Entropy of a four-state model with exclusions on the square lattice

Each site of the infinite square lattice is in one of the states a, b, c, d. Nearest neighbours may not form the pairs ad, bc, bd or cc, in either order. All allowed configurations have weight 1. Bound κ = lim Z^(1/N), where Z sums these weights on a rectangle of N sites with free boundaries. The entropy per site is ln κ.

Bounds are rounded outwards (lower ones down, upper ones up). Gaps and percentages come from the printed numbers.

Let λₙ and μₙ be the growth factors of Z per row on an open strip and on a cylinder, with rows of n sites. Building Z column by column instead uses a matrix S that is symmetric, because the weights are mirror symmetric. Rayleigh's principle for S, with half of a strip as trial vector, gives κ^(n−m) ≥ λₙ/λₘ for odd m < n, and tr Sⁿ gives κⁿ ≤ μₙ for even n (Calkin–Wilf).

Each growth factor is the top eigenvalue of a transfer matrix T. Rows equivalent under spatial symmetry form one class. Entry (i, j) sums the weights of all rows of class j that can follow one of class i. Rows that are forbidden, or that nothing can follow, are left out.

Strip of 1, on a, b, c, d: T = [1 1 1 0; 1 1 0 0; 1 0 0 1; 0 0 1 1] has the characteristic factor x⁴ − 3x³ + 4x − 1, so λ₁ ≈ 2.3557.
Strip of 2, on aa, ab, ac, bb, cd, dd: T = [1 2 2 1 0 0; 1 2 1 1 0 0; 1 1 1 0 1 0; 1 2 0 1 0 0; 0 0 1 0 1 1; 0 0 0 0 2 1] maps (49, 43, 28, 37, 9, 5) to (228, 200, 129, 172, 42, 23), so 23/5 ≤ λ₂ ≤ 42/9. Numerically, λ₂ ≈ 4.6440. Closing it changes nothing, so μ₂ = λ₂.
Strip of 3, on aaa, aab, aac, aba, abb, aca, acd, bab, bac, bbb, cac, cdc, cdd, dcd, ddd: T = [1 2 2 1 2 1 0 1 2 1 1 0 0 0 0; 1 2 1 1 2 1 0 1 1 1 0 0 0 0 0; 1 1 1 1 1 1 1 0 0 0 0 0 0 0 0; 1 2 2 1 2 0 0 1 2 1 1 0 0 0 0; 1 2 1 1 2 0 0 1 1 1 0 0 0 0 0; 1 2 2 0 0 0 0 1 2 0 1 1 0 0 0; 0 0 1 0 0 0 0 0 1 0 1 1 1 0 0; 1 2 0 1 2 1 0 1 0 1 0 0 0 0 0; 1 1 0 1 1 1 1 0 0 0 0 0 0 0 0; 1 2 0 1 2 0 0 1 0 1 0 0 0 0 0; 1 0 0 1 0 1 2 0 0 0 0 0 0 1 0; 0 0 0 0 0 1 2 0 0 0 0 0 0 1 1; 0 0 0 0 0 0 1 0 0 0 0 0 1 1 1; 0 0 0 0 0 0 0 0 0 0 1 1 2 0 1; 0 0 0 0 0 0 0 0 0 0 0 1 2 1 1], so λ₃ ≈ 9.5895.
Cylinder of 3, on aaa, aab, aac, abb, bbb, cdd, ddd: T = [1 3 3 3 1 0 0; 1 3 2 3 1 0 0; 1 2 2 1 0 0 0; 1 3 1 3 1 0 0; 1 3 0 3 1 0 0; 0 0 0 0 0 2 1; 0 0 0 0 0 3 1] has the characteristic factor x² − 8x − 8, so μ₃ = 4 + 2√6 ≈ 8.8990.
Cylinder of 4, on aaaa, aaab, aaac, aabb, abab, abac, abbb, acac, acdc, bbbb, cdcd, cddd, dddd: T = [1 4 4 4 2 4 4 2 0 1 0 0 0; 1 4 3 4 2 3 4 1 0 1 0 0 0; 1 3 3 2 1 2 1 1 1 0 0 0 0; 1 4 2 4 2 2 4 0 0 1 0 0 0; 1 4 2 4 2 2 4 1 0 1 0 0 0; 1 3 2 2 1 2 1 1 1 0 0 0 0; 1 4 1 4 2 1 4 0 0 1 0 0 0; 1 2 2 0 1 2 0 1 2 0 1 0 0; 0 0 1 0 0 1 0 1 2 0 1 1 0; 1 4 0 4 2 0 4 0 0 1 0 0 0; 0 0 0 0 0 0 0 1 2 0 1 2 1; 0 0 0 0 0 0 0 0 1 0 1 3 1; 0 0 0 0 0 0 0 0 0 0 2 4 1], so μ₄ ≈ 18.686.

Each eigenvalue lies between a Rayleigh quotient and the largest ratio (Tv)ᵢ/vᵢ of a positive vector (Collatz–Wielandt), and what follows uses those enclosures unrounded, or the exact values. The table takes the best m, and gives the least gap so far in ln κ over the entropy, Δ ≈ 0.731 per site. The time at n = 5 includes finding μ₅.
n | m | κ ≥ | κ ≤ | gap/Δ | time
2 | 1 | 1.9714 | 2.1550 | 12% | <0.01 s
3 | 1 | 2.0176 | – | 9.0% | <0.01 s
4 | 3 | 2.0741 | 2.0792 | 0.34% | <0.01 s
5 | 3 | 2.0750 | – | 0.28% | 0.01 s
6 | 5 | 2.07639 | 2.07668 | 0.019% | 0.04 s
7 | 5 | 2.07645 | – | 0.015% | 0.04 s
8 | 7 | 2.076528 | 2.076549 | 0.0014% | 2 s
9 | 7 | 2.076532 | – | 0.0011% | 2 s

Parity matters here: μ₃^(1/3) = 2.0723 is below κ. In ln κ, the row n = 4 lies 0.16% of Δ below the best lower bound and 0.17% above the best upper one, whereas the naive λ₄^(1/4) = 2.112 lies 2.3% above the upper.

Altogether 2.076532 ≤ κ ≤ 2.076549, so 0.7306991 ≤ ln κ ≤ 0.7307074. Averaging each interaction independently, like Pauling, gives κ ≈ 4 × (9/16)² = 1.2656, whose logarithm lies 68% of Δ below the lower bound.